Ground state of 30 particles with the Yukawa repulsion exp(−2r)/r in a 3D harmonic trap

30 identical classical particles move in 3 dimensions, each with the energy U = ρ²/2 at distance ρ from the centre. Each of the 435 pairs adds v = exp(−2r)/r, with r the straight-line distance. Enclose the lowest energy E₀ over all configurations.

Bounds are rounded outwards (lower ones down, upper ones up). Gaps come from the printed bounds.

The tangent in r² at r = 1.67 gives v ≥ 0.067266 − 0.016511r² (rounded outwards). As Σ_pairs r² ≤ 30 Σρ², each particle is left with U − 0.49533ρ² ≥ 0, and E₀ ≥ 29.2.

The best of 600 numerical descents (point group O), with its particles grouped by ρ, and with distances and energies from the unrounded positions:
particles | ρ | nearest r | ΣU | Σv within
6 | 0.682 | 0.965 | 1.40 | 1.95
24 | 1.479 | 0.968 | 26.24 | 7.53
Pairs between rows add 6.63. The total, verified and rounded up, gives E₀ ≤ 43.75.

Let K(x, x′) = Σ_m K_m(ρ, ρ′) P_m(cos γ), with Legendre polynomials of the angle γ at the centre. If each K_m is a positive semidefinite form in a few functions of ρ, then Σ_ij K, with i = j included, is a sum of squares. Subtracting it and sharing the one-body terms among the pairs gives E₀ ≥ 435 min [v − 2K(x, x′) + W(x) + W(x′)] with W = [U − K(x, x)]/29. With functions adapted to the trial configuration above, a semidefinite program picks K at sampled positions, and the minimum is then bounded rigorously on small cells, and far out by the growth of U. Its dual, the relaxed optimum, is a pair distribution that no configuration need have. The table gives its (uncertified) particle count and mean ρ in zones cut midway between the rows above. Gaps are relative to 30a|v′(a)| = 13.1, with a = 0.968 the median nearest distance.
functions for m = 0, 1, … | relaxed optimum | lower bound | gap | seconds
3 1 1 1 | 20.78 at 0.91, 9.22 at 1.65 | 33.4 | 79% | 5.3
4 3 2 1 1 1 | 4.9 at 0.95, 25.1 at 1.33 | 40.14 | 28% | 5.6
5 3 3 2 2 1 1 1 | 5.46 at 0.7, 24.54 at 1.44 | 43.02 | 5.6% | 5.8
6 4 4 3 3 2 2 2 1 1 | 5.01 at 0.64, 24.99 at 1.46 | 43.60 | 1.1% | 9.6
7 5 5 4 4 3 3 2 2 2 2 1 1 | 5.08 at 0.64, 24.92 at 1.46 | 43.63 | 0.92% | 8.1

A harmonic costs nothing on a thin shell where its own sum vanishes. On the trial's largest row, the unrounded angles give Σ_ij P_m(cos γ) = 0, 0, 0, 1.66, 0, 0.79, 0, 44.98, 113.2, 22.33, 0, 12.62 for m = 1 to 12. Of the best kernel's gap of 0.12 (with shares from unrounded values), 22% is the trial's Σ_ij K, led by m = 4 (11%) and m = 0 (7%). Passing from sampled positions to whole cells loses 10%, and the rest is pairs above the minimum.

The number n of particles with ρ < 1.0625 is 6 in the trial and 5.08 in the best kernel's relaxed optimum. Once n is fixed, pairs with two, one or no particles there can have separate minima. For n = 6 a new kernel gives 15 × 0.10301 + 144 × 0.10054 + 276 × 0.10009 ≥ 43.64. One more kernel is made for n = 0 to 5 together and one for n = 7 to 30 together (21 s in all), and each n takes the best bound from any kernel, the earlier ones included:
n | E, at least
0 to 4 | 43.64
5 | 43.63
6 | 43.64
7 | 43.68
8 | 43.72
9 to 30 | 43.76
Bounds above 43.75 rule out all but n = 0 to 8 for a ground state. In all, 43.63 ≤ E₀ ≤ 43.75, a gap of 0.92% against the tangent's 111%.